Ground-space overlaps and the gap of a spin-1 chain with dilute antiferromagnetic order

On an infinite chain with the spin-1 states |+⟩, |0⟩, |−⟩, Ω has amplitudes ⋯A(s₁)A(s₂)⋯, where
A(+) = [[0,−9], [0,0]]
A(0) = [[1,0], [0,1]]
A(−) = [[0,0], [−1,0]]
In H = Σhᵢ, each h projects 2 adjacent sites on the kernel of their density matrix in Ω. Bound the bulk gap Δ.

All bounds are rounded outwards (lower ones down, upper ones up). Percentages come from the printed bounds.

The entries of A(s₁)A(s₂) give the 2-site states that occur in Ω:
(1,1): 9|+−⟩ + |00⟩
(1,2): −9|+0⟩ − 9|0+⟩
(2,1): −|0−⟩ − |−0⟩
(2,2): |00⟩ + 9|−+⟩
They span 4 of 9 dimensions. Products of length 2 span all 2×2 matrices and 3 sites have exactly 4 zero-energy states. So on any longer stretch those differ only by their end indices, and Ω is the infinite chain's only one.

Lower bounds. Let εₘ be the least nonzero level of m consecutive terms with open ends. Terms more than 1 apart commute, so their products are ≥ 0, and ‖h‖ ≤ 1. Squaring the block and adding its translates, as Knabe did, then gives Δ ≥ (mεₘ − 1)/(m − 1), which no length below makes positive. Gosset and Mozgunov's weights j(m + 1 − j) on the terms give (28/27)(ε₆ − 3/28) at m = 6. A semidefinite program also finds a γ for which H² − γH splits into positive m-term pieces and positive distant products, so Δ ≥ γ.
m | largest matrix | εₘ ≥ | Gosset–Mozgunov | unknowns in the program | γ | seconds
2 | 7 | 1/2 | none | 5 | none | 0.01
3 | 19 | 0.3063 | 7/800 | 59 | 0.0230 | 0.07
4 | 51 | 0.2088 | 0.0104 | 525 | 0.024226 | 0.3
5 | 141 | 0.1540 | 0.0121 | 4407 | 0.024250 | 18
6 | 393 | 0.1202 | 0.0135 | – | not run | 0.3

The transfer map E(X) = ΣA(s)XA(s)ᵀ is [[1,81], [1,1]] on X₁₁,X₂₂ and 1 on X₁₂ (likewise transposed). From (x + 8)(x − 1)²(x − 10) = 0 its top eigenvalue is λ = 10, with left eigenvector L = diag(1, 9) and right R = diag(9, 1). The next in modulus is −8, so the correlation length is 4.48.

Inner products of n-site ground states are entries of Eⁿ, here block by block:
E²: [[82,162], [2,82]]; 1
E³: [[244,6804], [84,244]]; 1
E⁴: [[7048,26568], [328,7048]]; 1
They fix δ = ‖G_XY G_YZ − G_XYZ‖, where G projects on the zero-energy states of adjacent stretches X, Y, Z. Following Fannes, Nachtergaele and Werner, cover the chain by blocks XY of m terms, s = |X| = |Z| sites apart. Each is at least εₘ(1 − G), and those projectors add up to an operator with gap at least 1 − 2δ. Averaging over the s placements gives Δ ≥ (s/m)εₘ(1 − 2δ):
2+1+2 sites: δ ≤ 0.641, no bound
2+2+2 sites: δ ≤ 0.455, Δ ≥ (2/3)·0.3063·0.09 ≥ 0.0183
3+2+3 sites: δ ≤ 0.53, no bound
3+3+3 sites: δ ≤ 0.406, Δ ≥ (3/5)·0.1540·0.188 ≥ 0.0173
4+3+4 sites: δ ≤ 0.446, Δ ≥ (4/6)·0.1202·0.108 ≥ 0.00865
Nachtergaele's martingale method instead sorts an excitation by the leftmost site Z at which it leaves the ground space. If YZ has n sites and m terms, X is infinite and δ√n < 1, then Δ ≥ εₘ(1 − δ√n)²/m:
∞+2+1 sites: δ ≤ 0.448, δ√3 ≤ 0.776, Δ ≥ 1/2·0.224²/2 ≥ 0.0125
∞+3+1 sites: δ ≤ 0.337, δ√4 ≤ 0.674, Δ ≥ 0.3063·0.326²/3 ≥ 0.0108
∞+4+1 sites: δ ≤ 0.261, δ√5 ≤ 0.584, Δ ≥ 0.2088·0.416²/4 ≥ 0.00903
∞+5+1 sites: δ ≤ 0.204, δ√6 ≤ 0.5, Δ ≥ 0.1540·0.5²/5 ≥ 0.00770
∞+6+1 sites: δ ≤ 0.161, δ√7 ≤ 0.426, Δ ≥ 0.1202·0.574²/6 ≥ 0.00660

One site has density matrix [[9,0,0], [0,2,0], [0,0,9]]/20. A single mode Σₓe^(ikx)(Oₓ − ⟨O⟩)Ω is orthogonal to Ω, so Δ is at most its energy f/S, where f and S are the Fourier sums over all x of ⟨O₀†HOₓ⟩ and of the connected Cₓ = ⟨O₀†Oₓ⟩. Leaving out each O that repeats a bound:
O | ⟨O⟩ | C₀, C₁, C₂ | f | k | S | Δ ≤
Sᶻ | 0 | 9/10, −81/100, 81/125 | 909/8300 − (909/8300) cos k | π | 9 | 0.0244
|+⟩⟨+| | 9/20 | 99/400, −81/400, 81/500 | 0.05476 − (9/200) cos k | π | 909/400 | 0.0439
|+⟩⟨0| | 0 | 1/10, 9/200, 9/2000 | 839/8300 + (673/8300) cos k | 0 | 1/5 | 378/415
|+⟩⟨−| | 0 | 9/20, 0, 0 | 171/200 − (9/200) cos k | 0 | 9/20 | 9/5
|0⟩⟨+| | 0 | 9/20, 9/200, 9/2000 | 0.493 + (729/8300) cos k | 0 | 11/20 | 1.06
|0⟩⟨0| | 1/10 | 9/100, 0, 0 | 909/8300 − (117/1660) cos k | 0 | 9/100 | 36/83
Optimizing a plane wave of one tensor that replaces the A's on 1, 2, 3, 4, 5 sites (8, 24, 72, 216, 648 parameters, 3 s) gives Δ ≤ 101/4150, 0.024310, 0.024309, 0.024309, 0.024309 at k = π.

So 0.024250 ≤ Δ ≤ 0.024309, a width of 0.24% of the upper bound. Overlapping blocks reach 75% of the upper bound, and the martingale method 51%.